Raising a lower bound with dressed operators: 6 electrons in 6 orbitals of the molecule BFH₂O (SMILES BOF) with its B–O bond stretched to 2.25 Å

The molecule BFH₂O (SMILES BOF), with its B–O bond stretched from 1.30 to 2.25 Å. Bond lengths in Å: O–F 1.46. We keep 6 electrons in 6 localized RHF/cc-pVDZ orbitals, and freeze the other 18. Filled in the mean field: 1 = σ(O–F), 2 = σ(B–O), 3 = p(O). Empty: 4 = p(B), 5 = σ*(B–O), 6 = σ*(O–F).

Let a_p and b_p remove an up and a down electron from orbital p, and E_pq = a_p†a_q + b_p†b_q. Then H = Σ h_pq E_pq + ½ Σ (pq|rs) (E_pq E_rs − δ_qr E_ps) is defined by these rounded integrals, with h_pq = h_qp and (pq|rs) = (qp|rs) = (rs|pq). Any others are set to zero. That can drop small repulsion integrals, apart from their mean field, which we add to h. With that and the rounding, this H is only a model of the active space. Energies are in millihartree.
h11 = −3443, h22 = −3349, h33 = −3462, h44 = −1358, h55 = −1960, h66 = −3085, h12 = −160, h15 = −69, h16 = −502, h25 = 702, h26 = −60, h34 = 215, h56 = −5
(11|11) = 762, (11|22) = 453, (11|33) = 506, (11|44) = 190, (11|55) = 288, (11|66) = 687, (22|22) = 681, (22|33) = 624, (22|44) = 285, (22|55) = 440, (22|66) = 539, (33|33) = 777, (33|44) = 229, (33|55) = 372, (33|66) = 610, (44|44) = 478, (44|55) = 406, (44|66) = 203, (55|55) = 474, (55|66) = 328, (66|66) = 718
(12|12) = 19, (13|13) = 18, (15|15) = 8, (16|16) = 232, (23|23) = 45, (24|24) = 7, (25|25) = 124, (26|26) = 30, (34|34) = 10, (35|35) = 12, (36|36) = 30, (45|45) = 27, (56|56) = 11
(11|12) = 31, (11|15) = 29, (11|16) = −89, (11|25) = −111, (11|26) = 23, (11|34) = −37, (11|56) = −10, (22|12) = 16, (22|16) = 146, (22|25) = −148, (22|26) = 12, (22|34) = −39, (22|56) = 7, (33|12) = 15, (33|15) = 14, (33|16) = 172, (33|25) = −178, (33|26) = 6, (33|34) = −66, (33|56) = 16, (44|12) = −7, (44|15) = −18, (44|16) = 26, (44|25) = 72, (44|34) = 21, (44|56) = 4, (55|12) = −4, (55|15) = −14, (55|16) = 67, (55|25) = 20, (55|56) = 8, (66|12) = 23, (66|15) = 26, (66|16) = 24, (66|25) = −151, (66|26) = 14, (66|34) = −49, (66|56) = 3
(12|15) = −5, (12|16) = 3, (12|25) = −12, (12|26) = 22, (12|34) = −3, (12|56) = −11, (13|14) = −2, (13|23) = 7, (13|36) = 22, (13|46) = −3, (14|23) = −2, (14|36) = −3, (14|45) = −2, (15|16) = −10, (15|25) = −12, (15|26) = −9, (15|34) = −4, (15|56) = 5, (16|25) = −60, (16|26) = 2, (16|34) = −19, (16|56) = 16, (23|35) = −19, (23|36) = 7, (23|45) = 8, (24|35) = 4, (24|45) = 12, (25|26) = −6, (25|34) = 29, (25|56) = −4, (26|56) = −15, (34|56) = −2, (35|45) = 2, (36|46) = −4

E₀ is the lowest energy of this finite-basis H for 6 electrons with total spin 0. ⟨H⟩ is linear in the moments γ_pq = ⟨E_pq⟩ and Γ(pq|rs) = ⟨E_pq E_rs⟩ − δ_qr γ_ps, the spin-free one- and two-electron reduced density matrices (RDMs). As H is real, we can take the state to be real, with γ_pq = γ_qp and Γ(pq|rs) = Γ(rs|pq) = Γ(qp|sr). Minimizing ⟨H⟩ over all values of the moments that meet a chosen set of necessary conditions is a semidefinite program, and gives a lower bound (the variational 2-RDM method, or bootstrap).

Our operators are the excitations E_pq, the triplet excitations M_pq = √6 b_p†a_q, the singlet pairs S_pq = b_q a_p + b_p a_q, the triplet pairs T_pq = √6 a_q a_p, the hole pairs S† and T†, and c_p = √2 a_p and c†. The square roots only clear fractions. Averaging a state over all directions of its spin leaves γ and Γ unchanged, so we always do so, for trial states too. Then γ and Γ determine the averages of our operators' products. Normal ordering gives
⟨E_pq†E_rs⟩ = δ_pr γ_qs + Γ(qp|rs)
⟨M_pq†M_rs⟩ = 3δ_pr γ_qs − Γ(qp|rs) − 2Γ(qs|rp)
⟨S_pq†S_rs⟩ = Γ(pr|qs) + Γ(ps|qr)
⟨T_pq†T_rs⟩ = Γ(pr|qs) − Γ(ps|qr)
For holes, add 2δ_pq w_rs + 2δ_rs w_pq − δ_ps w_rq − δ_rq w_ps to each Γ(pq|rs), where w = δ − γ.

The N-representability conditions that we impose are:
- Sum rules, two for the number of electrons and one for the total spin: Σ γ_pp = 6, Σ_r Γ(pq|rr) = 5γ_pq and Σ_r Γ(pr|rq) = −γ_pq.
- Box bounds: 0 ≤ γ_pp ≤ 2, 0 ≤ Γ(pp|qq) ≤ 4, and any other γ is within ±1 and Γ within ±2.
- ⟨A†A⟩ ≥ 0 for each single operator A above.
- The square O†O has ⟨O†O⟩ ≥ 0 for every real combination O of the operators in a chosen basis, so that their moment matrix ⟨A†B⟩ is positive semidefinite. It has a block for each type of operator, and the constant 1 counts as type E. Complete blocks give the P (S, T), Q (S†, T†) and G (E, M) conditions.

This H is small enough to diagonalize, so we do that first. To make a trial state, we take the main kets of the exact lowest state, and optimize and round their amplitudes. This trial state, which we don't normalize, gives an upper bound. In its kets, pq creates the singlet pair a_p†b_q† + a_q†b_p†, and pp creates a_p†b_p†.
ψ = 500|11 22 33⟩ − 82|22 33 66⟩ − 71|11 33 55⟩ + 30|11 22 34⟩ + 30|11 25 33⟩ + 21|16 25 33⟩ − 18|11 25 34⟩ − 16|11 22 66⟩ + 15|16 22 33⟩ + 14|33 55 66⟩ − 10|11 33 66⟩ − 10|12 33 55⟩ + 10|16 22 34⟩ + 9|15 26 33⟩ − 8|25 33 66⟩ − 7|11 22 44⟩ + 7|11 34 55⟩ − 7|16 33 55⟩ − 6|11 26 33⟩ − 6|22 34 66⟩ + 5|22 33 56⟩ − 4|12 33 66⟩ + 4|14 22 36⟩ + 4|25 34 66⟩ + 3|15 22 34⟩ + 2|11 23 45⟩ + 2|11 25 44⟩ − 2|16 25 34⟩
Its energy is U ≈ −12191.401, and its correlation energy, counted from its first ket, is 71. The orbitals hold 1.94, 1.94, 1.98, 0.01, 0.06 and 0.06 electrons, each rounded separately. By the gap we mean U minus the lower bound, and by a gain or loss a rise or fall of the lower bound. We also solve with complete blocks beforehand, and use that bound and E₀ to judge our progress and decide when to stop.

We start with the operators that come nearest to annihilating ψ, those whose ⟨A†A⟩ in ψ is under 0.2 times its average over all states with this number and spin:
Block E: all but the constant, E11, E22, E33, E41, E42, E43, E51, E52, E53, E61, E62 and E63
Block M: all but M41, M42, M43, M51, M52, M53, M61, M62 and M63
Block S: all but S11, S12, S13, S22, S23 and S33
Block S†: all but S44†, S45†, S46†, S55†, S56† and S66†
Block T: all but T12, T13 and T23
Block T†: all but T45†, T46† and T56†
Block c: c4, c5, c6
Block c†: c1†, c2†, c3†
The bound is then −13662.

The solver's cost grows with the size of the moment matrix, so here we add dressed operators: fixed combinations of up to 7 terms, each of which takes only one row. To find candidates, we take the matrix that each block would have if it were complete, as 1 − θ times its value at the minimizer plus θ times its value in ψ. We search it for small submatrices with a negative eigenvalue, and round the lowest eigenvectors of the most promising. There are three ways to use each: imposing only its own square, adding it to the basis as one operator, so that it can mix with the others in its block, and adding each of its terms separately. Each way includes the one before. At each step we try each candidate as one operator, and keep the one that gains most. Afterwards we compare the three ways for the winner and a random sample of the others. Choices are made before rounding, and ties or very near ties are broken arbitrarily. Gains, losses and computed bounds follow from the rounded gaps, so a very small gain or loss shows as zero. Moments, matrix entries, weights and other diagnostics are each rounded from unrounded values, so they can disagree in the last digits, or show as zero when small. Numbers are computed in floating point unless they are called proved. Proved bounds are rounded outwards, and the windows between them come from the printed numbers, as do percentages. By the minimizer we mean the optimal moments, taken near their analytic centre if they aren't unique.

The dual solution is a certificate: it writes ⟨H⟩ as the bound plus nonnegative terms, such as weighted squares. A term's slack is its value in ψ, so the slacks add up to the gap and show where the bound, or ψ, falls short. In a tight certificate, an operator's square can therefore have a large weight only if the operator nearly annihilates ψ. A certificate's split into squares isn't unique, so squares that we quote in different places can come from different splits.

Step 1. The gap is 1471. We try 32 candidates, and show 5.
Slack in each block or other part of the certificate, leaving out any that rounds to zero: box bounds 1407, single operators 7, E 21, M 10, S 13, S† 10, T 2, T† 1.
The off-diagonal moments that lower the minimizer's energy most, relative to ψ, are Γ(16|33) = −2 (0.11 in ψ; coefficient 344 in ⟨H⟩, counting every term with this moment), Γ(16|22) = −2 (0.10 in ψ; coefficient 292 in ⟨H⟩) and Γ(16|16) = −2 (−0.32 in ψ; coefficient 232 in ⟨H⟩).
The minimizer has Γ(16|16) = −2 (−0.32 in ψ; coefficient 232 in ⟨H⟩), γ11 = 2, γ66 = 0 and Γ(16|61) = 0. For O = E16 + 0.6 E61,
⟨O†O⟩ = [γ66 + Γ(16|61)] + 0.36[γ11 + Γ(16|61)] + 1.2Γ(16|16) = 0.00 + 0.72 − 2.40 = −1.68, against 0.38 in ψ.
θ | O | ⟨O†O⟩ | in ψ | gain from its square | as one operator | as separate terms
0 | E16 + 0.6 E61 | −1.7 | 0.38 | 325 | 724 | 724
0.7 | M16 − M25 + 0.5 M52 − 0.5 M61 | −21 | 1.3 | 242 | 317 | 773
0.7 | S11† + S22† + 0.6 S33† + 0.6 S55† − 0.6 S56† + 0.6 S66† | −31 | 2.1 | 154 | 207 | 953
0.7 | S11† + 0.9 S12† − 0.7 S56† + 0.5 S66† | −16 | 1.2 | 81 | 147 | 664
0.7 | c3† + 0.2 c4† | −0.32 | 0.056 | 2 | 2 | 2
We keep E16 + 0.6 E61. Since E16 puts an electron into the nearly full σ(O–F), it nearly annihilates ψ, and its square averages to only 0.068 there.

Step 2. The gap is 747. We try 31 candidates, and show 6.
Terms with most slack, taking at most one from each block: 124(2 + Γ(25|25)) has 215; 58(2 + Γ(25|34)) has 108; 30(2 + Γ(26|26)) has 59.
Off the diagonal, the energy is lowered most by Γ(25|25) = −2 (−0.27 in ψ; coefficient 124 in ⟨H⟩), γ25 = −0.02 (0.09 in ψ; coefficient 1404 in ⟨H⟩), Γ(22|34) = 2 (0.22 in ψ; coefficient −78 in ⟨H⟩) and Γ(11|34) = 1.99 (0.19 in ψ; coefficient −74 in ⟨H⟩).
The minimizer has Γ(11|34) = 1.99 (0.19 in ψ; coefficient −74 in ⟨H⟩) and Γ(15|34) = 2 (0.02 in ψ; coefficient −8 in ⟨H⟩). For A = T14, B = T13, C = T45 and D = T46,
⟨A†A⟩ = Γ(11|44) − Γ(14|41) = 0.28
⟨A†B⟩ = Γ(11|34) − Γ(13|41) = 2.98, ⟨B†B⟩ = Γ(11|33) − Γ(13|31) = 5.21
⟨A†C⟩ = Γ(14|45) − Γ(15|44) = −0.01, ⟨B†C⟩ = Γ(14|35) − Γ(15|34) = −2, ⟨C†C⟩ = Γ(44|55) − Γ(45|54) = 0.04
⟨A†D⟩ = Γ(14|46) − Γ(16|44) = −0.08, ⟨B†D⟩ = Γ(14|36) − Γ(16|34) = 1.54, ⟨C†D⟩ = Γ(44|56) − Γ(45|64) = 0.01, ⟨D†D⟩ = Γ(44|66) − Γ(46|64) = 0.13
So O = A − 0.7B − 0.7C + 0.6D has ⟨O†O⟩ = −4.6, against 2.5 in ψ.
θ | O | ⟨O†O⟩ | in ψ | gain from its square | as one operator | as separate terms
0 | M25 − 0.6 M52 | −5.1 | 1.2 | 173 | 322 | 322
0.7 | S22† + 0.9 S33† + 0.6 S55† + 0.5 S11† + 0.5 S66† + 0.4 S44† | −23 | 1.9 | 119 | 182 | 459
0 | T14 − 0.7 T13 − 0.7 T45 + 0.6 T46 | −4.6 | 2.5 | 1 | 6 | 6
0 | T13† + 0.7 T35† − 0.7 T36† + 0.6 T45† − 0.5 T46† | −5.1 | 3.1 | 1 | 5 | 8
0 | T36† + 0.5 T46† | −1.4 | 1.2 | 1 | 8 | 8
0 | c3† + 0.5 c4† | −0.37 | 0.41 | 1 | 1 | 1
We keep M25 − 0.6 M52. Since M25 takes an electron from the nearly empty σ*(B–O), it nearly annihilates ψ, and its square averages to only 0.12 there.

Step 3. The gap is 425. We try 31 candidates, and show 5.
Terms with most slack: 54(2 + Γ(25|34)) has 100; 30(2 + Γ(26|26)) has 59; 30(2 + Γ(36|36)) has 58.
Off the diagonal, the energy is lowered most by Γ(22|34) = 1.97 (0.22 in ψ; coefficient −78 in ⟨H⟩), Γ(11|34) = 2 (0.19 in ψ; coefficient −74 in ⟨H⟩), γ25 = 0.00 (0.09 in ψ; coefficient 1404 in ⟨H⟩) and Γ(33|34) = 0.99 (0.10 in ψ; coefficient −132 in ⟨H⟩).
θ | O | ⟨O†O⟩ | in ψ | gain from its square | as one operator | as separate terms
0.7 | M35 + 0.8 M24 − 0.5 M53 − 0.4 M14 − 0.4 M42 + 0.2 M41 | −16 | 2.2 | 34 | 50 | 133
0 | S33 + S44 + S66 + 0.8 S22 + 0.7 S55 | −30 | 5.5 | 73 | 162 | 183
0.7 | S66 + 0.9 S55 + 0.8 S44 + 0.6 S33 + 0.5 S22 + 0.4 S11 | −22 | 2.0 | 100 | 180 | 219
0 | S33† + 0.8 S22† + 0.7 S44† + 0.7 S66† + 0.5 S55† | −21 | 4.1 | 72 | 91 | 221
0.7 | T45 + 0.6 T24 − 0.4 T14 − 0.3 T23 + 0.2 T13 | −3.0 | 0.50 | 3 | 28 | 80
We keep S66 + 0.9 S55 + 0.8 S44 + 0.6 S33 + 0.5 S22 + 0.4 S11. To see why S66 and S11 go together, note that S66|22 33 66⟩ = S11|11 22 33⟩. These kets have amplitudes −82 and 500 in ψ, so they cancel in S66 + 0.16 S11. Its square averages to 0.0065 in ψ, against 0.11 for S66 alone.

Step 4. The gap is 245.4. We try 26 candidates, and show 5.
Terms with most slack: 54(2 + Γ(25|34)) has 100; the square of E16 − 0.61 E25 + 0.54 E61 − 0.52 E44 + … with weight 185 has 48.
Off the diagonal, the energy is lowered most by Γ(25|34) = −2 (−0.14 in ψ; coefficient 58 in ⟨H⟩), γ25 = 0.04 (0.09 in ψ; coefficient 1404 in ⟨H⟩) and Γ(16|33) = −0.09 (0.11 in ψ; coefficient 344 in ⟨H⟩).
The minimizer has Γ(25|34) = −2 (−0.14 in ψ; coefficient 58 in ⟨H⟩) and Γ(24|35) = 0.86 (0.06 in ψ; coefficient 8 in ⟨H⟩). For A = T23† and B = T45†,
⟨A†A⟩ = 6 − 3γ22 − 3γ33 + Γ(22|33) − Γ(23|32) = 0.11
⟨A†B⟩ = Γ(24|35) − Γ(25|34) = 2.86, ⟨B†B⟩ = 6 − 3γ44 − 3γ55 + Γ(44|55) − Γ(45|54) = 5.06
So O = A − 0.5B has ⟨O†O⟩ = −1.5, against 1.3 in ψ.
θ | O | ⟨O†O⟩ | in ψ | gain from its square | as one operator | as separate terms
0 | E15 − E43 − 0.9 E25 | −5.5 | 1.8 | 22.0 | 109.5 | 109.5
0.7 | E34 − 0.6 E15 + 0.6 E25 + 0.5 E43 + 0.4 E52 − 0.3 E51 | −6.1 | 0.70 | 24.1 | 120.2 | 141.8
0 | M34 − 0.7 M43 | −5.9 | 2.8 | 2.2 | 16.1 | 16.1
0.7 | S33† − 0.9 S11† − 0.7 S22† + 0.5 S44† − 0.5 S66† | −14 | 1.5 | 13.0 | 20.5 | 48.9
0 | T23† − 0.5 T45† | −1.5 | 1.3 | 49.4 | 61.6 | 61.6
We keep E34 − 0.6 E15 + 0.6 E25 + 0.5 E43 + 0.4 E52 − 0.3 E51.

Step 5. The gap is 125.2. We try 28 candidates, and show 6.
Terms with most slack: the square of E16 − 0.47 E25 + 0.46 E61 − 0.4 E44 + … with weight 227 has 34; 7.0(2 + Γ(24|24)) has 14.
Off the diagonal, the energy is lowered most by Γ(16|33) = −0.22 (0.11 in ψ; coefficient 344 in ⟨H⟩), Γ(22|34) = 1.58 (0.22 in ψ; coefficient −78 in ⟨H⟩), Γ(11|34) = 1.45 (0.19 in ψ; coefficient −74 in ⟨H⟩) and Γ(33|34) = 0.78 (0.10 in ψ; coefficient −132 in ⟨H⟩).
The minimizer has Γ(24|24) = −2 (0.00 in ψ; coefficient 7 in ⟨H⟩), Γ(22|22) = 1.72 and Γ(44|44) = 0.01. For O = S44 + 0.7 S22,
⟨O†O⟩ = 2Γ(44|44) + 0.98Γ(22|22) + 2.8Γ(24|24) = 0.02 + 1.69 − 5.60 = −3.89, against 1.9 in ψ.
θ | O | ⟨O†O⟩ | in ψ | gain from its square | as one operator | as separate terms
0 | S44 + 0.7 S22 | −3.9 | 1.9 | 9.8 | 30.4 | 30.4
0 | S11† − 0.8 S44† − 0.7 S22† − 0.5 S55† | −12 | 3.2 | 13.1 | 19.0 | 25.4
0.7 | T14 + 0.9 T46 − 0.7 T45 − 0.3 T13 − 0.2 T36 | −2.0 | 0.38 | 10.6 | 16.7 | 16.7
0.7 | T14 + 0.9 T46 − 0.2 T13 | −0.93 | 0.17 | 13.1 | 16.7 | 16.7
0 | T13† − 0.9 T36† − 0.6 T46† + 0.2 T45† | −3.0 | 2.1 | 9.2 | 15.0 | 17.6
0 | c3† + 0.4 c4† | −0.077 | 0.25 | 0.8 | 0.9 | 0.9
We keep S44 + 0.7 S22.

If a square averages to −v at the minimizer, forcing it up to zero should raise the bound by about kv²/2, where k is its stiffness. A new operator often gains more than that, since it allows other squares too. One extra solve gives the stiffness of every square: 1/k = gᵀ(∇²Φ)⁻¹g, where g is the gradient of that average with respect to the independent moments, and Φ = −μ Σ log det is the interior-point solver's barrier, summed over the blocks and scalar inequalities, at the central path's point with μ = gap/200. These estimates can be a poor guide, so we leave them out at steps where box bounds account for much of the gap.

Step 6. The gap is 94.8. We try 27 candidates, and show 5.
The minimizer has Γ(14|36) = 2 (−0.01 in ψ; coefficient −6 in ⟨H⟩), γ11 = 1.80, γ44 = 0.22, Γ(11|66) = 0.06, Γ(16|34) = 0.03, Γ(16|61) = 0.05, Γ(33|44) = 0.30 and Γ(34|43) = 0.05. For O = M34 + 0.5 M61,
⟨O†O⟩ = [3γ44 − 2Γ(33|44) − Γ(34|43)] + 0.25[3γ11 − 2Γ(11|66) − Γ(16|61)] − [2Γ(14|36) + Γ(16|34)] = 0.01 + 1.31 − 4.03 = −2.71, against 1.4 in ψ.
θ | O | ⟨O†O⟩ | in ψ | k | kv²/2 | gain from its square | as one operator | as separate terms
0.7 | E15 − 0.3 E51 | −1.0 | 0.17 | 6.6 | 3.3 | 2.0 | 5.4 | 5.4
0 | M34 + 0.5 M61 | −2.7 | 1.4 | 14 | 51 | 8.0 | 29.9 | 29.9
0.7 | S55 − 0.7 S66 − 0.4 S11 | −3.2 | 0.38 | 0.93 | 4.8 | 2.3 | 16.3 | 16.3
0.7 | S11† − 0.6 S33† − 0.4 S22† − 0.4 S55† + 0.2 S66† | −4.5 | 0.47 | 0.48 | 4.9 | 2.4 | 3.6 | 31.2
0.7 | S11† − 0.8 S33† − 0.4 S55† | −4.2 | 0.70 | 0.40 | 3.5 | 2.0 | 4.4 | 4.4
We keep M34 + 0.5 M61.

Step 7. The gap is 64.9. We try 23 candidates, and show 6.
The minimizer has Γ(15|15) = 2 (0.00 in ψ; coefficient 8 in ⟨H⟩), γ11 = 1.85, γ55 = 0.17, Γ(11|11) = 1.71 and Γ(55|55) = 0.11. For O = S11† − 0.7 S55†,
⟨O†O⟩ = [4 − 4γ11 + 2Γ(11|11)] + 0.49[4 − 4γ55 + 2Γ(55|55)] − 2.8Γ(15|15) = 0.02 + 1.73 − 5.60 = −3.85, against 2.0 in ψ.
θ | O | ⟨O†O⟩ | in ψ | k | kv²/2 | gain from its square | as one operator | as separate terms
0 | E15 − 0.7 E51 + 0.5 E34 − 0.4 E43 | −3.6 | 1.2 | 0.51 | 3.3 | 1.7 | 3.6 | 12.2
0.7 | E15 + 0.4 E34 − 0.4 E51 − 0.2 E43 | −2.1 | 0.38 | 1.8 | 4.0 | 1.9 | 3.6 | 12.2
0.7 | M15 + 0.3 M51 + 0.2 M34 + 0.1 M43 | −3.4 | 0.59 | 0.26 | 1.5 | 1.2 | 3.1 | 5.4
0 | S11† − 0.7 S55† | −3.9 | 2.0 | 0.41 | 3.1 | 1.6 | 5.0 | 5.0
0 | S11† + 0.3 S66† | −0.25 | 0.071 | 320 | 10 | 8.3 | 16.7 | 16.7
0 | T13† − T36† + 0.9 T35† + 0.5 T45† − 0.3 T46† | −1.6 | 1.6 | 0.15 | 0.2 | 0.0 | 1.1 | 4.2
We keep S11† + 0.3 S66†. Note that S11†|22 33 66⟩ = S66†|11 22 33⟩. These kets have amplitudes −82 and 500 in ψ, so they cancel in S11† + 0.16 S66†. Its square averages to 0.0015 in ψ, against 0.11 for S11† alone.

Step 8. The gap is 48.2. We try 25 candidates, and show 5.
Terms with most slack: the square of E25 + 0.59 E44 − 0.58 E16 + 0.44 E55 + … with weight 148 has 15; the square of S16 − 0.89 S66 − 0.58 S55 + 0.53 S34 + … with weight 37 has 7; the square of M55 + 0.92 M25 + 0.7 M34 − 0.51 M52 + … with weight 6.5 has 4.2.
The minimizer has Γ(15|15) = 2 (0.00 in ψ; coefficient 8 in ⟨H⟩), Γ(35|35) = −1.39 (0.00 in ψ; coefficient 12 in ⟨H⟩), γ11 = 1.90, γ33 = 1.81, γ55 = 0.19, Γ(11|11) = 1.88, Γ(13|13) = −0.01, Γ(33|33) = 1.64 and Γ(55|55) = 0.11. For O = S11† − 0.9 S55† − 0.7 S33†,
⟨O†O⟩ = [4 − 4γ11 + 2Γ(11|11)] + 0.81[4 − 4γ55 + 2Γ(55|55)] + 0.49[4 − 4γ33 + 2Γ(33|33)] − 3.6Γ(15|15) − 2.8Γ(13|13) + 2.52Γ(35|35) = 0.16 + 2.80 + 0.02 − 7.20 + 0.03 − 3.50 = −7.69, against 3.2 in ψ.
θ | O | ⟨O†O⟩ | in ψ | k | kv²/2 | gain from its square | as one operator | as separate terms
0 | M15 + 0.7 M51 | −5.7 | 2.8 | 0.24 | 3.9 | 1.7 | 5.4 | 5.4
0.7 | M15 + 0.3 M34 + 0.3 M51 + 0.1 M43 | −3.5 | 0.59 | 0.17 | 1.0 | 1.2 | 3.3 | 7.8
0 | S55 − 0.7 S11 | −3.5 | 2.0 | 0.54 | 3.3 | 1.6 | 11.1 | 11.1
0 | S11† − 0.9 S55† − 0.7 S33† | −7.7 | 3.2 | 0.15 | 4.4 | 1.8 | 4.3 | 4.3
0.7 | T13† − 0.8 T36† + 0.5 T35† + 0.1 T45† − 0.1 T46† | −0.43 | 0.077 | 2.7 | 0.2 | 0.1 | 2.1 | 5.2
We keep S55 − 0.7 S11.

Step 9. The gap is 37.1. We try 27 candidates, and show 5.
The minimizer has Γ(11|34) = 0.72 (0.19 in ψ; coefficient −74 in ⟨H⟩). For A = S14, B = S45 and C = S13,
⟨A†A⟩ = Γ(11|44) + Γ(14|41) = 0.056
⟨A†B⟩ = Γ(14|45) + Γ(15|44) = 0.005, ⟨B†B⟩ = Γ(44|55) + Γ(45|54) = 0.02
⟨A†C⟩ = Γ(11|34) + Γ(13|41) = 0.36, ⟨B†C⟩ = Γ(14|35) + Γ(15|34) = 0.19, ⟨C†C⟩ = Γ(11|33) + Γ(13|31) = 1.88
So O = A + 0.8B − 0.3C has ⟨O†O⟩ = −0.061, against 0.13 in ψ.
θ | O | ⟨O†O⟩ | in ψ | k | kv²/2 | gain from its square | as one operator | as separate terms
0.7 | E25 + 0.8 E34 + 0.4 E55 + 0.3 E52 − 0.2 E33 + 0.1 E43 − 0.1 E61 | −0.39 | 0.063 | 160 | 12 | 9.7 | 18.7 | 23.5
0 | E25 + 0.5 E44 + 0.3 E52 − 0.2 E33 − 0.2 E61 | −0.17 | 0.18 | 310 | 4.5 | 3.9 | 20.0 | 22.7
0 | S24 − 0.7 S46 − 0.5 S45 − 0.4 S23 + 0.4 S35 | −0.12 | 0.20 | 0.29 | <0.1 | 0.0 | 0.6 | 0.6
0 | S14 + 0.8 S45 − 0.3 S13 | −0.061 | 0.13 | 0.40 | <0.1 | 0.0 | 0.3 | 0.3
0.7 | T14 − 0.8 T45 + 0.4 T24 + 0.4 T46 − 0.3 T36 − 0.1 T13 − 0.1 T35 | −0.10 | 0.034 | 3.3 | <0.1 | 0.0 | 1.6 | 1.6
We keep E25 + 0.5 E44 + 0.3 E52 − 0.2 E33 − 0.2 E61. Note that E25|11 33 55⟩ = E52|11 22 33⟩. These kets have amplitudes −71 and 500 in ψ, so they cancel in E25 + 0.14 E52. Its square averages to 0.038 in ψ, against 0.075 for E25 alone.

Step 10. The gap is 17.08. We try 24 candidates, and show 5.
Slack by part: E 8.1, M 2.5, S 2.9, S† 2.0, T 0.5, T† 1.1.
Terms with most slack: the square of E25 − 0.78 E16 + 0.72 E44 + 0.44 E55 + … with weight 140 has 3.9; the square of S66 − 0.63 S16 + 0.41 S55 + 0.21 S11 + … with weight 72 has 1.6.
The minimizer has Γ(22|22) = 1.88 (1.92 in ψ) and Γ(35|35) = −0.09 (0.00 in ψ; coefficient 12 in ⟨H⟩). For A = S22†, B = S33† and C = S55†,
⟨A†A⟩ = 4 − 4γ22 + 2Γ(22|22) = 0.064
⟨A†B⟩ = 2Γ(23|23) = −0.003, ⟨B†B⟩ = 4 − 4γ33 + 2Γ(33|33) = 0.02
⟨A†C⟩ = 2Γ(25|25) = −0.58, ⟨B†C⟩ = 2Γ(35|35) = −0.17, ⟨C†C⟩ = 4 − 4γ55 + 2Γ(55|55) = 3.78
So O = A + 0.5B + 0.2C has ⟨O†O⟩ = −0.049, against 0.024 in ψ.
θ | O | ⟨O†O⟩ | in ψ | k | kv²/2 | gain from its square | as one operator | as separate terms
0 | E16 + 0.5 E34 − 0.3 E11 + 0.2 E33 + 0.2 E61 − 0.1 E51 − 0.1 E52 | −0.052 | 0.045 | 500 | 0.68 | 0.77 | 3.96 | 4.52
0.7 | S45 + 0.3 S46 + 0.1 S35 + 0.06 S23 − 0.03 S13 | −0.020 | 0.0015 | 8.7 | <0.01 | 0.00 | 0.00 | 0.56
0 | S22† + 0.5 S33† + 0.2 S55† | −0.049 | 0.024 | 250 | 0.30 | 0.35 | 1.28 | 1.28
0 | T24 + 0.4 T35 − 0.1 T23 | −0.023 | 0.026 | 290 | 0.08 | 0.08 | 0.30 | 0.30
0.7 | T24 + 0.7 T45 + 0.4 T35 − 0.08 T23 | −0.032 | 0.0039 | 200 | 0.10 | 0.18 | 0.30 | 0.30
We keep E16 + 0.5 E34 − 0.3 E11 + 0.2 E33 + 0.2 E61 − 0.1 E51 − 0.1 E52. Note that E16|22 33 66⟩ = E61|11 22 33⟩. These kets have amplitudes −82 and 500 in ψ, so they cancel in E16 + 0.16 E61. Its square averages to 0.015 in ψ, against 0.068 for E16 alone.

Step 11. The gap is 13.12. We try 27 candidates, and show 5.
θ | O | ⟨O†O⟩ | in ψ | k | kv²/2 | gain from its square | as one operator | as separate terms
0.7 | E22 + 0.9 E55 − 0.7 E11 − 0.7 E66 − 0.3 E33 − 0.2 E21 | −0.067 | 0.010 | 170 | 0.38 | 0.73 | 2.32 | 3.73
0.7 | E22 + 0.9 E55 − 0.7 E11 − 0.7 E66 − 0.3 E33 | −0.058 | 0.011 | 180 | 0.30 | 0.58 | 2.32 | 3.73
0 | S55 + 0.9 S56 − 0.2 S12 + 0.1 S22 + 0.1 S33 | −0.054 | 0.075 | 180 | 0.26 | 0.32 | 1.03 | 1.03
0.7 | S45 + 0.06 S23 | −0.0090 | 0.0013 | 4000 | 0.16 | 0.25 | 0.47 | 0.47
0.7 | T45 + 0.7 T24 + 0.3 T35 − 0.06 T23 + 0.01 T13 | −0.018 | 0.0012 | 67 | 0.01 | 0.00 | 0.06 | 0.32
We keep E22 + 0.9 E55 − 0.7 E11 − 0.7 E66 − 0.3 E33 − 0.2 E21. The sum E11 + E66 counts the electrons in σ(O–F) and σ*(O–F) together, and that number fluctuates much less than its parts: its variance is 0.0067 in ψ, against 0.12 for E66 alone.

Step 12. The gap is 10.80. We try 25 candidates, and show 5.
Slack by part: E 5.5, M 1.3, S 1.9, S† 1.5, T 0.3, T† 0.3.
Terms with most slack: the square of E16 − 0.86 E25 − 0.62 E44 − 0.51 E55 + … with weight 142 has 2.1; the square of S66 + 0.98 S55 − 0.37 S16 + 0.3 S25 + … with weight 26 has 1.0; the square of S16† − 0.51 S11† − 0.36 S25† + 0.24 S22† + … with weight 81 has 0.7.
The minimizer has Γ(22|44) = 0.07 (0.02 in ψ) and Γ(35|35) = −0.11 (0.00 in ψ; coefficient 12 in ⟨H⟩). For A = M24, B = M35 and C = M53,
⟨A†A⟩ = 3γ44 − 2Γ(22|44) − Γ(24|42) = 0.014
⟨A†B⟩ = −2Γ(23|54) − Γ(24|53) = 0.002, ⟨B†B⟩ = 3γ55 − 2Γ(33|55) − Γ(35|53) = 0.03
⟨A†C⟩ = −Γ(24|35) − 2Γ(25|34) = 0.45, ⟨B†C⟩ = −3Γ(35|35) = 0.32, ⟨C†C⟩ = 3γ33 − 2Γ(33|55) − Γ(35|53) = 5.67
So O = A + 0.6B − 0.1C has ⟨O†O⟩ = −0.045, against 0.027 in ψ.
θ | O | ⟨O†O⟩ | in ψ | k | kv²/2 | gain from its square | as one operator | as separate terms
0 | E35 − 0.8 E64 + 0.6 E36 + 0.4 E13 + 0.2 E63 + 0.1 E53 | −0.044 | 0.061 | 200 | 0.19 | 0.25 | 0.60 | 0.90
0 | M24 − 0.1 M53 | −0.018 | 0.023 | 750 | 0.12 | 0.16 | 1.13 | 1.13
0 | M24 + 0.6 M35 − 0.1 M53 | −0.045 | 0.027 | 330 | 0.33 | 0.39 | 1.13 | 1.13
0.7 | S45 + 0.06 S23 | −0.014 | 0.0013 | 5000 | 0.49 | 0.53 | 0.68 | 0.68
0 | S33† − 0.3 S11† + 0.1 S56† | −0.037 | 0.019 | 530 | 0.36 | 0.33 | 0.75 | 0.75
We keep M24 − 0.1 M53.

Step 13. The gap is 9.67. We try 25 candidates, and show 5.
The minimizer has γ66 = 0.076 (0.065 in ψ) and γ34 = 0.16 (0.10 in ψ; coefficient 430 in ⟨H⟩). For A = T36†, B = T14† and C = T46†,
⟨A†A⟩ = 6 − 3γ33 − 3γ66 + Γ(33|66) − Γ(36|63) = 0.054
⟨A†B⟩ = Γ(13|46) − Γ(16|43) = 0.054, ⟨B†B⟩ = 6 − 3γ11 − 3γ44 + Γ(11|44) − Γ(14|41) = 0.17
⟨A†C⟩ = −3γ34 + Γ(34|66) − Γ(36|64) = −0.474, ⟨B†C⟩ = 3γ16 + Γ(14|46) − Γ(16|44) = 0.16, ⟨C†C⟩ = 6 − 3γ44 − 3γ66 + Γ(44|66) − Γ(46|64) = 5.73
So O = A − 0.4B + 0.1C has ⟨O†O⟩ = −0.012, against 0.037 in ψ.
θ | O | ⟨O†O⟩ | in ψ | k | kv²/2 | gain from its square | as one operator | as separate terms
0 | M64 + 0.5 M35 − 0.1 M63 | −0.032 | 0.042 | 180 | 0.09 | 0.13 | 0.36 | 0.36
0.7 | S55 + 0.6 S66 + 0.4 S25 + 0.14 S22 + 0.1 S11 − 0.1 S12 + 0.03 S33 | −0.030 | 0.0073 | 710 | 0.32 | 0.30 | 0.56 | 0.56
0.7 | S33† + 0.9 S22† − 0.3 S25† + 0.13 S55† + 0.06 S66† | −0.030 | 0.0045 | 270 | 0.12 | 0.16 | 0.66 | 0.66
0.7 | T45 − 0.3 T14 + 0.1 T35 + 0.1 T36 + 0.03 T13 − 0.03 T23 | −0.016 | 0.0025 | 570 | 0.07 | 0.08 | 0.15 | 0.22
0 | T36† − 0.4 T14† + 0.1 T46† | −0.012 | 0.037 | 250 | 0.02 | 0.03 | 0.06 | 0.06
We keep S33† + 0.9 S22† − 0.3 S25† + 0.13 S55† + 0.06 S66†. Note that S33†|11 22 66⟩ = S66†|11 22 33⟩. These kets have amplitudes −16 and 500 in ψ, so they cancel in S33† + 0.032 S66†. Its square averages to 0.0010 in ψ, against 0.0046 for S33† alone.

Step 14. The gap is 9.01. We try 27 candidates, and show 6.
θ | O | ⟨O†O⟩ | in ψ | k | kv²/2 | gain from its square | as one operator | as separate terms
0.7 | E14 − 0.9 E35 + 0.9 E64 − 0.6 E36 − 0.4 E13 − 0.3 E32 − 0.1 E63 | −0.030 | 0.0087 | 110 | 0.05 | 0.08 | 0.36 | 0.36
0.7 | M25 − 0.4 M55 + 0.3 M15 − 0.11 M52 + 0.1 M16 + 0.03 M51 + 0.03 M62 | −0.024 | 0.0044 | 1400 | 0.40 | 0.34 | 0.74 | 0.76
0 | M25 − 0.4 M55 − 0.1 M52 + 0.06 M51 + 0.04 M62 | −0.016 | 0.023 | 860 | 0.11 | 0.10 | 0.74 | 0.76
0.7 | S55 + 0.5 S66 + 0.4 S25 + 0.13 S22 + 0.08 S11 − 0.07 S12 + 0.02 S33 | −0.020 | 0.0023 | 1500 | 0.30 | 0.23 | 0.41 | 0.41
0.7 | S55 + 0.4 S25 + 0.12 S22 − 0.06 S12 | −0.011 | 0.0015 | 2300 | 0.14 | 0.10 | 0.41 | 0.41
0 | T14 − 0.8 T45 − 0.4 T36 − 0.2 T35 − 0.1 T13 | −0.034 | 0.039 | 79 | 0.05 | 0.05 | 0.09 | 0.09
We keep M25 − 0.4 M55 + 0.3 M15 − 0.11 M52 + 0.1 M16 + 0.03 M51 + 0.03 M62.

Step 15. The gap is 8.27. We try 25 candidates, and show 5.
The minimizer has γ66 = 0.076 (0.065 in ψ) and γ34 = 0.15 (0.10 in ψ; coefficient 430 in ⟨H⟩). For A = T36†, B = T14† and C = T46†,
⟨A†A⟩ = 6 − 3γ33 − 3γ66 + Γ(33|66) − Γ(36|63) = 0.051
⟨A†B⟩ = Γ(13|46) − Γ(16|43) = 0.055, ⟨B†B⟩ = 6 − 3γ11 − 3γ44 + Γ(11|44) − Γ(14|41) = 0.171
⟨A†C⟩ = −3γ34 + Γ(34|66) − Γ(36|64) = −0.435, ⟨B†C⟩ = 3γ16 + Γ(14|46) − Γ(16|44) = 0.16, ⟨C†C⟩ = 6 − 3γ44 − 3γ66 + Γ(44|66) − Γ(46|64) = 5.73
So O = A − 0.4B + 0.1C has ⟨O†O⟩ = −0.0081, against 0.037 in ψ.
θ | O | ⟨O†O⟩ | in ψ | k | kv²/2 | gain from its square | as one operator | as separate terms
0 | E64 − 0.5 E13 − 0.1 E63 | −0.011 | 0.013 | 1400 | 0.08 | 0.12 | 0.37 | 0.37
0.7 | E64 + 0.9 E14 − 0.7 E35 − 0.7 E36 − 0.4 E13 − 0.1 E63 | −0.030 | 0.010 | 130 | 0.06 | 0.10 | 0.37 | 0.37
0 | S45 + 0.9 S14 + 0.4 S46 − 0.3 S24 − 0.1 S13 + 0.1 S23 | −0.029 | 0.015 | 42 | 0.02 | 0.02 | 0.04 | 0.21
0.7 | S11† − S33† + 0.6 S12† − 0.4 S16† + 0.2 S22† − 0.1 S56† + 0.1 S66† | −0.038 | 0.0084 | 220 | 0.16 | 0.16 | 0.32 | 0.32
0 | T36† − 0.4 T14† + 0.1 T46† | −0.0081 | 0.037 | 250 | 0.01 | 0.02 | 0.05 | 0.05
We keep E64 − 0.5 E13 − 0.1 E63.

Step 16. The gap is 7.90. We try 24 candidates, and show 6.
Slack by part: E 4.0, M 1.4, S 0.7, S† 1.3, T 0.1, T† 0.4.
Terms with most slack: the square of E16 − 0.96 E25 − 0.67 E44 − 0.65 E55 + … with weight 133 has 1.6; the square of S16† − 0.78 S11† − 0.23 S25† + 0.19 S22† + … with weight 84 has 0.6.
The minimizer has Γ(33|33) = 1.940 (1.969 in ψ) and Γ(35|36) = −0.05 (0.00 in ψ; coefficient 0 in ⟨H⟩). For A = S33†, B = S11†, C = S12† and D = S56†,
⟨A†A⟩ = 4 − 4γ33 + 2Γ(33|33) = 0.0122
⟨A†B⟩ = 2Γ(13|13) = 0.033, ⟨B†B⟩ = 4 − 4γ11 + 2Γ(11|11) = 0.118
⟨A†C⟩ = 2Γ(13|23) = −0.008, ⟨B†C⟩ = −2γ12 + 2Γ(11|12) = −0.020, ⟨C†C⟩ = 2 − γ11 − γ22 + Γ(11|22) + Γ(12|21) = 0.032
⟨A†D⟩ = 2Γ(35|36) = −0.108, ⟨B†D⟩ = 2Γ(15|16) = 0.05, ⟨C†D⟩ = Γ(15|26) + Γ(16|25) = 0.17, ⟨D†D⟩ = 2 − γ55 − γ66 + Γ(55|66) + Γ(56|65) = 1.89
So O = A − 0.4B − 0.4C + 0.1D has ⟨O†O⟩ = −0.011, against 0.015 in ψ.
θ | O | ⟨O†O⟩ | in ψ | k | kv²/2 | gain from its square | as one operator | as separate terms
0.7 | E24 + 0.7 E54 − 0.6 E36 + 0.4 E23 − 0.06 E53 − 0.03 E63 | −0.0069 | 0.00092 | 1100 | 0.03 | 0.07 | 0.16 | 0.16
0.7 | M35 + 0.2 M31 + 0.2 M64 − 0.1 M45 − 0.04 M42 + 0.02 M41 − 0.02 M63 | −0.014 | 0.0031 | 600 | 0.06 | 0.07 | 0.16 | 0.26
0.7 | S45 + 0.3 S14 − 0.3 S24 + 0.2 S35 + 0.06 S23 − 0.04 S13 | −0.013 | 0.0016 | 1300 | 0.11 | 0.11 | 0.13 | 0.23
0 | S33† − 0.4 S11† − 0.4 S12† + 0.1 S56† | −0.011 | 0.015 | 270 | 0.02 | 0.01 | 0.20 | 0.20
0 | T45 − 0.5 T14 + 0.4 T24 + 0.3 T35 + 0.2 T36 + 0.07 T13 − 0.06 T23 | −0.023 | 0.014 | 250 | 0.07 | 0.07 | 0.09 | 0.16
0 | T45 + 0.1 T35 − 0.04 T23 + 0.02 T13 | −0.0080 | 0.0019 | 1900 | 0.06 | 0.06 | 0.14 | 0.16
We keep S33† − 0.4 S11† − 0.4 S12† + 0.1 S56†.

Step 17. The gap is 7.70. We try 25 candidates, and show 5.
The minimizer has Γ(25|34) = −0.19 (−0.14 in ψ; coefficient 58 in ⟨H⟩). For A = S45 and B = S23,
⟨A†A⟩ = Γ(44|55) + Γ(45|54) = 0.0049
⟨A†B⟩ = Γ(24|35) + Γ(25|34) = −0.130, ⟨B†B⟩ = Γ(22|33) + Γ(23|32) = 1.91
So O = A + 0.07B has ⟨O†O⟩ = −0.0039, against 0.0021 in ψ.
θ | O | ⟨O†O⟩ | in ψ | k | kv²/2 | gain from its square | as one operator | as separate terms
0 | E44 − 0.9 E66 − 0.83 E11 + 0.8 E33 + 0.8 E34 − 0.7 E25 − 0.06 E43 | −0.012 | 0.023 | 270 | 0.02 | 0.02 | 0.63 | 0.92
0.7 | E24 + 0.4 E54 − 0.3 E14 + 0.3 E23 − 0.04 E53 | −0.0026 | 0.00045 | 4100 | 0.01 | 0.03 | 0.11 | 0.11
0 | S45 + 0.07 S23 | −0.0039 | 0.0021 | 6200 | 0.05 | 0.05 | 0.15 | 0.15
0.7 | S45 + 0.4 S14 − 0.3 S24 + 0.2 S35 + 0.06 S23 − 0.04 S13 | −0.014 | 0.0018 | 1200 | 0.12 | 0.11 | 0.12 | 0.21
0.7 | T45 + 0.2 T24 + 0.2 T35 − 0.1 T14 − 0.04 T23 + 0.02 T13 | −0.012 | 0.0010 | 1700 | 0.12 | 0.15 | 0.17 | 0.20
We keep E44 − 0.9 E66 − 0.83 E11 + 0.8 E33 + 0.8 E34 − 0.7 E25 − 0.06 E43. The sum E33 + E44 counts the electrons in p(O) and p(B) together, and that number fluctuates much less than its parts: its variance is 0.0038 in ψ, against 0.019 for E33 alone.

Step 18. The gap is 7.07. We try 25 candidates, and show 6.
θ | O | ⟨O†O⟩ | in ψ | k | kv²/2 | gain from its square | as one operator | as separate terms
0 | E16 + 0.5 E25 + 0.13 E61 − 0.06 E11 − 0.04 E62 + 0.03 E43 | −0.0027 | 0.0067 | 9800 | 0.04 | 0.04 | 0.44 | 0.60
0.7 | E24 + 0.4 E54 + 0.26 E23 − 0.17 E36 − 0.1 E14 − 0.04 E53 − 0.01 E63 | −0.0012 | 0.00019 | 5300 | <0.01 | 0.01 | 0.08 | 0.08
0 | S45 + 0.7 S14 − 0.3 S24 + 0.2 S35 − 0.1 S13 + 0.1 S23 | −0.019 | 0.015 | 230 | 0.04 | 0.03 | 0.08 | 0.16
0.7 | S23† − 0.1 S24† − 0.1 S35† + 0.04 S45† | −0.0022 | 0.00022 | 9100 | 0.02 | 0.04 | 0.06 | 0.06
0.7 | T45 + 0.1 T35 − 0.03 T23 + 0.01 T13 | −0.0058 | 0.00025 | 4100 | 0.07 | 0.10 | 0.15 | 0.16
0 | T45 − 0.5 T14 + 0.3 T24 + 0.3 T35 + 0.2 T36 + 0.06 T13 − 0.06 T23 | −0.017 | 0.013 | 330 | 0.05 | 0.06 | 0.10 | 0.16
We keep E16 + 0.5 E25 + 0.13 E61 − 0.06 E11 − 0.04 E62 + 0.03 E43.

With 18 dressed operators, the bound is −12198.03 and the gap is 6.63. We stop here to keep the program small. The operators' squares alone would leave a gap of 671, and their separate terms (20 new operators) would leave 6.41.
For comparison, a greedy search with up to 18 plain operators picks these, with the gap after each: E61 → 747; E52 → 379; S66† → 233.7; E51 → 166.3; M43 → 116.5; S55† → 79.2; M42 → 60.9; E11 → 43.4; the constant → 30.0; E43 → 21.34; M61 → 18.14; S22 → 14.49; M52 → 11.52; E22 → 9.64; E62 → 8.72; S11 and S33 → 7.54; M53 → 7.03.

Completing every block, which gives all of P, Q and G, would leave a gap of 5.27. Adding the T1 and T2 conditions as well, ⟨O†O + OO†⟩ ≥ 0 for every cubic O, would leave 0.774.

The sum-of-squares certificate for the conditions that we chose, rounded to rational numbers and verified in exact arithmetic, proves E₀ ≥ −12198.03. These are some of its main squares:
weight | operator | slack
350 | E16 − 0.29 E11 − 0.21 E25 + 0.19 E61 + … | 1.1
152 | E25 + 0.64 E55 + 0.52 E44 + 0.41 E22 + … | 1.0
52 | S66 − 0.19 S25 + 0.17 S11 − 0.16 S56 + … | 0.4
49 | M22 + 0.58 M55 + 0.55 M25 + 0.48 M33 + … | 0.4
14 | S55 + 0.44 S25 + 0.18 S44 − 0.14 S15 + … | 0.1
11 | M33 + 0.84 M44 − 0.52 M16 + 0.37 M34 + … | 0.1

With the trial state, we have proved −12198.03 ≤ E₀ ≤ −12191.40, a window of 6.63, or 9.3% of ψ's correlation energy. Our earlier diagonalization gave E₀ ≈ −12192.01, so the lower bound is off by 6.02 and the upper by 0.61.